An electron in a tetragonal nanocrystal with 16 facets

In nm, the crystal is cut out by 2x + z ≤ 6 and x + 2z ≤ 7, with their images under all sign changes and the exchange of x and y. Bound the lowest eigenvalue λ of the continuum −∇² with hard walls, and the confinement energy 38.1λ/m meV for an effective mass of m = 0.04 electron masses.

Bounds are rounded outwards (lower ones down, upper ones up). Gaps, percentages and energies in meV come from the printed bounds.

facet | copies | corners | area | distance from (0, 0, 0) | copies×area/distance
2x + z = 6 | 8 | (3, −3, 0), (3, 3, 0), (5/3, 5/3, 8/3), (5/3, −5/3, 8/3) | 56√5/9 | 6√5/5 | 1120/27
x + 2z = 7 | 8 | (5/3, −5/3, 8/3), (5/3, 5/3, 8/3), (0, 0, 7/2) | 25√5/18 | 7√5/5 | 500/63

The volume is 896/9 + 700/27 = 3388/27, and a ball of that volume has a lower level (Faber–Krahn), so λ ≥ 1.023. A trial state that is constant on scaled copies of the surface gives λ ≤ π²Σ(area/distance)/(3×volume) ≈ π²×49.418/(3×125.48), at most 1.296.

The section at height z or −z has the area S = 36 − 12z + z² for 0 ≤ z ≤ 8/3 and 196 − 112z + 16z² for 8/3 ≤ z ≤ 7/2. By Faber–Krahn in the plane it costs at least V = (2.4048255…)²π/S, so the lowest level of −f″ + Vf is a lower bound. With each slab's least V, integrate −f″ + Vf = 0.934f downwards from f(7/2) = 0:

down to z | largest S | V ≥ | −f′/f
3.4 | 0.1600 | 113 | 13.5
3.2 | 1.440 | 12.6 | 4.64
3 | 4.000 | 4.54 | 2.83
2.8 | 7.840 | 2.31 | 1.99
2.6 | 11.56 | 1.57 | 1.52
2.4 | 12.96 | 1.40 | 1.24
2.2 | 14.44 | 1.25 | 1.04
2 | 16.00 | 1.13 | 0.896
1.8 | 17.64 | 1.02 | 0.774
1.6 | 19.36 | 0.938 | 0.671
1.4 | 21.16 | 0.858 | 0.578
1.2 | 23.04 | 0.788 | 0.492
1 | 25.00 | 0.726 | 0.410
0.8 | 27.04 | 0.671 | 0.330
0.6 | 29.16 | 0.623 | 0.251
0.4 | 31.36 | 0.579 | 0.171
0.2 | 33.64 | 0.540 | 0.089
0 | 36.00 | 0.504 | 0.0021

With no node and f still growing at the middle, λ ≥ 0.934. Among states even under x → −x, y → −y and z → −z, Liu's Crouzeix–Raviart bound (8762 faces) puts the first two levels above 1.04 and 2.91. Given the second, Lehmann–Goerisch turns each Ritz upper bound into a lower one, here with polynomials on 50 tetrahedra:

degree | functions | lower | upper | gap/upper | time
2 | 75 | 1.090 | 1.116 | 2.3% | 10 ms
3 | 242 | 1.0993 | 1.1007 | 0.13% | 30 ms
4 | 562 | 1.09981 | 1.10009 | 0.025% | 60 ms
6 | 1861 | 1.099925 | 1.099967 | 0.0038% | 0.3 s

With 1.099925 ≤ λ ≤ 1.099967, the energy is 1047.67 to 1047.72 meV, of which Faber–Krahn proves 93% and the slices 85%. The lowest level that is odd under x → −x lies in [2.26610, 2.26668], by the same method, so it is 1110.7 to 1111.4 meV higher. The lowest level that is odd under z → −z lies in [2.1446, 2.1460], by the same method, so it is 995.0 to 996.4 meV higher.